Electrons at fillings 1/7, 2/7 and 1/2 of the n = 3 Landau level, between two metal gates

Spin-polarized electrons on the infinite plane are confined to the n = 3 Landau level, with ν particles per flux quantum. Lengths are in magnetic lengths ℓ, and energies in e²/ℓ. Metal planes lie at distance 6 on both sides. The pair potential is v(r) = Σⱼ (−1)ʲ/√(r² + 144j²), summed over all integers j, with transform v̂(k) = 2π tanh(6k)/k. The level's form factor is F = 1 − (3/2)x + (3/8)x² − (1/48)x³, with x = k². We bound ε, the least interaction energy per particle less the uniform mean field, in this projected model.

Bounds are rounded outwards: lower ones and their terms down, and upper ones (the trial states' energies) up. Gaps and percentages come from the printed numbers.

The guiding centres Rⱼ have a structure factor s = ⟨|Σⱼ exp(ik·Rⱼ)|²⟩/N ≥ 0, averaged over angles and without the mean density's peak. Write x = k² and [f] = ∫s f exp(−x/2) dx. A particle has on average aₘ = 2ν − 2(−1)ᵐ + [Lₘ] ≥ 0 partners of relative angular momentum m, with Laguerre's Lₘ(x). The statistics make aₘ = 0 for even m. With U = (1 − (3/2)x + (3/8)x² − (1/48)x³)² v̂/(4π), ε = ε₀ + [U]/2, where ε₀ = −½∫U exp(−x/2) dx = −0.30535, rounded down. Since s ≥ 0, any W ≤ U has [W] ≤ [U]. A certificate is a W whose moment the constraints bound from below. Interval arithmetic proves each inequality for all x > 0.

Those are the pair constraints. For three-fermion operators O, ⟨O†O + OO†⟩ ≥ 0 gives matrix conditions on the same unknowns. T2 is for a pair with odd m and a hole with angular momentum j about it, up to some m + j. Its diagonal is aₘ/4 + [ψ] ≥ 1, where ψ = 2(i!/(i + l)!) xˡ Lᵢ⁽ˡ⁾(x)² exp(−x/2), i = min(m, j) and l = |m − j|. T1 is for three particles, up to some total angular momentum, and starts with 3a₁ + a₃ ≥ 16 − 16/(3ν).

ν = 1/7. Use T2 for m = 3 and j = 4, with ψ = (1/2)x(4 − 6x + 2x² − (1/6)x³)² exp(−x/2).
W = 0.0784L₀ + 0.0248L₂ + 0.014325L₃ + 0.0326L₄ + 0.0251L₅ + 0.0569L₆ + 0.0157L₇ + 0.0217ψ = 0.247825 − 0.799775x + 1.697575x²/2 − 2.083225x³/6 + 1.5611x⁴/24 − 0.6962x⁵/120 + 0.1668x⁶/720 − 0.0157x⁷/5040 + 0.0217ψ ≤ U

x | 0.5 | 0.9 | 2 | 3.9 | 7 | 9.6 | 15
U | 0.0823 | 0.0020 | 0.1571 | 0.0370 | 0.5651 | 1.201 | 7.141
W | 0.0299 | 0.0019 | 0.1495 | 0.0366 | 0.5238 | 1.194 | 4.853

So [W] = 0.29685 − 0.49565ν + 0.0089a₃ + 0.0251a₅ + 0.0157a₇ + 0.0217(a₃/4 + [ψ] − 1), and ε ≥ −0.30535 + 0.11302 = −0.19233.

ν = 2/7. Use T2 for m = 3 and j = 0, with ψ = (1/3)x³ exp(−x/2). The optimum with pair constraints alone violates it, with a₃/4 + [ψ] = 0.958.
W = 0.0517L₀ + 0.0276L₂ + 0.0012L₃ + 0.0257L₄ + 0.0104L₅ + 0.0438L₆ + 0.0076L₇ + 0.0048ψ = 0.168 − 0.5296x + 1.106x²/2 − 1.35x³/6 + 1.0007x⁴/24 − 0.4328x⁵/120 + 0.097x⁶/720 − 0.0076x⁷/5040 + 0.0048ψ ≤ U

x | 0.5 | 0.9 | 2 | 4.6 | 7 | 10.5 | 15
U | 0.0823 | 0.0020 | 0.1571 | 0.00001 | 0.5651 | 0.9464 | 7.141
W | 0.0160 | 0.0013 | 0.0857 | −0.0003 | 0.5019 | 0.9453 | 6.241

So [W] = 0.264 − 0.336ν + 0.0104a₅ + 0.0076a₇ + 0.0048(a₃/4 + [ψ] − 1), and ε ≥ −0.30535 + 0.08400 = −0.22135.

ν = 1/2. Use T2 for m = 5 and j = 1, with ψ = (1/60)x⁴(5 − x)² exp(−x/2). The optimum with pair constraints alone violates it, with a₅/4 + [ψ] = 0.376.
W = 0.0385L₀ + 0.0253L₂ + 0.0192L₄ + 0.002325L₅ + 0.0385L₆ + 0.005L₇ + 0.0093ψ = 0.128825 − 0.405025x + 0.84625x²/2 − 1.04505x³/6 + 0.783325x⁴/24 − 0.338325x⁵/120 + 0.0735x⁶/720 − 0.005x⁷/5040 + 0.0093ψ ≤ U

x | 0.5 | 0.8 | 2 | 4.9 | 7 | 11.3 | 15
U | 0.0823 | 0.0005 | 0.1571 | 0.0093 | 0.5651 | 0.5220 | 7.141
W | 0.0124 | −0.0004 | 0.0645 | 0.0091 | 0.5026 | 0.5216 | 6.503

So [W] = 0.23765 − 0.25765ν + 0.005a₇ + 0.0093(a₅/4 + [ψ] − 1), and ε ≥ −0.30535 + 0.05441 = −0.25094.

Upper bounds come from Hartree–Fock states. Uniform occupation gives νε₀, and each density wave adds its direct energy less its exchange. Laughlin's 1/p state has aₘ = 0 for m < p, so its energy is at most the largest that the constraints then allow.

State | ν = 1/7 | ν = 2/7 | ν = 1/2
uniform occupation | −0.0436 | −0.0872 | −0.1526
stripes | −0.1404 (period 7.1) | −0.1843 (period 7) | −0.2263 (period 7.2)
triangular Wigner crystal | −0.1607 | −0.1593 | −0.2125
triangular crystal of 2-particle bubbles | −0.1458 | −0.1876 | −0.2039
triangular crystal of 3-particle bubbles | −0.0938 | −0.1939 | −0.2161
Laughlin fluid | 0.0940 (1/7) | 0.1315 (1/3 with quasiholes) | –
triangular crystal of 4-particle bubbles | – | −0.1752 | −0.2233
triangular crystal of 5-particle bubbles | – | −0.1443 | −0.2226
domains of Laughlin's 1/3 and 2/3 | – | – | 0.0573

Optimized lower bounds follow, first from the pair constraints up to a given m, and last with one group of them left out.

Constraints | ν = 1/7 | ν = 2/7 | ν = 1/2 | Time
s ≥ 0 alone | −0.3054 | −0.3054 | −0.3054 | –
m ≤ 1 | −0.3054 | −0.3054 | −0.3054 | 0.03 s
m ≤ 3 | −0.3054 | −0.3054 | −0.3054 | 0.03 s
m ≤ 5 | −0.3054 | −0.3054 | −0.3054 | 0.04 s
m ≤ 7 | −0.1920 | −0.2214 | −0.2535 | 0.06 s
m ≤ 11 | −0.1775 | −0.2173 | −0.2531 | 0.08 s
m ≤ 15 | −0.1774 | −0.2172 | −0.2530 | 0.1 s
m ≤ 19 | −0.1774 | −0.2172 | −0.2530 | 0.1 s
pairs and T1 to 15 | −0.1774 | −0.2172 | −0.2417 | 0.2 s
pairs and T2 to 4 | −0.1774 | −0.2170 | −0.2530 | 0.2 s
pairs and T2 to 10 | −0.1773 | −0.2127 | −0.2425 | 0.3 s
pairs and T1 to 15 and T2 to 16 | −0.1770 | −0.2118 | −0.2398 | 1.4 s
m ≤ 19 without the statistics' zeros | −0.1774 | −0.2172 | −0.2534 | –
m ≤ 19 without aₘ ≥ 0 | −0.2157 | −0.2307 | −0.2531 | –

With gaps relative to the best trial state's gain over uniform occupation:
At ν = 1/7, −0.1770 ≤ ε ≤ −0.1607 (14%); T1 and T2 close 2.4% of the gap that pairs leave.
At ν = 2/7, −0.2118 ≤ ε ≤ −0.1939 (17%); T1 and T2 close 23% of the gap that pairs leave.
At ν = 1/2, −0.2398 ≤ ε ≤ −0.2263 (18%); T1 and T2 close 49% of the gap that pairs leave.

The first amplitudes at the relaxations' optima are uncertified, and 0 means under 0.0005.

m | 1 | 3 | 5 | 7
pseudopotential Vₘ | 0.218 | 0.184 | 0.163 | 0.128
ν = 1/7: aₘ with pair constraints | 0.05 | 0 | 0 | 0
with T1 and T2 | 0.08 | 0 | 0 | 0
in the best trial state | 0.0006 | 0.01 | 0.10 | 0.39
ν = 2/7: aₘ with pair constraints | 1.57 | 0 | 0 | 0
with T1 and T2 | 1.40 | 0.21 | 0 | 0
in the best trial state | 1.50 | 0.52 | 0.16 | 0.48
ν = 1/2: aₘ with pair constraints | 1.70 | 2.80 | 0.12 | 0
with T1 and T2 | 2.07 | 1.55 | 1.25 | 0.92
in the best trial state | 2.23 | 1.44 | 1.34 | 1.63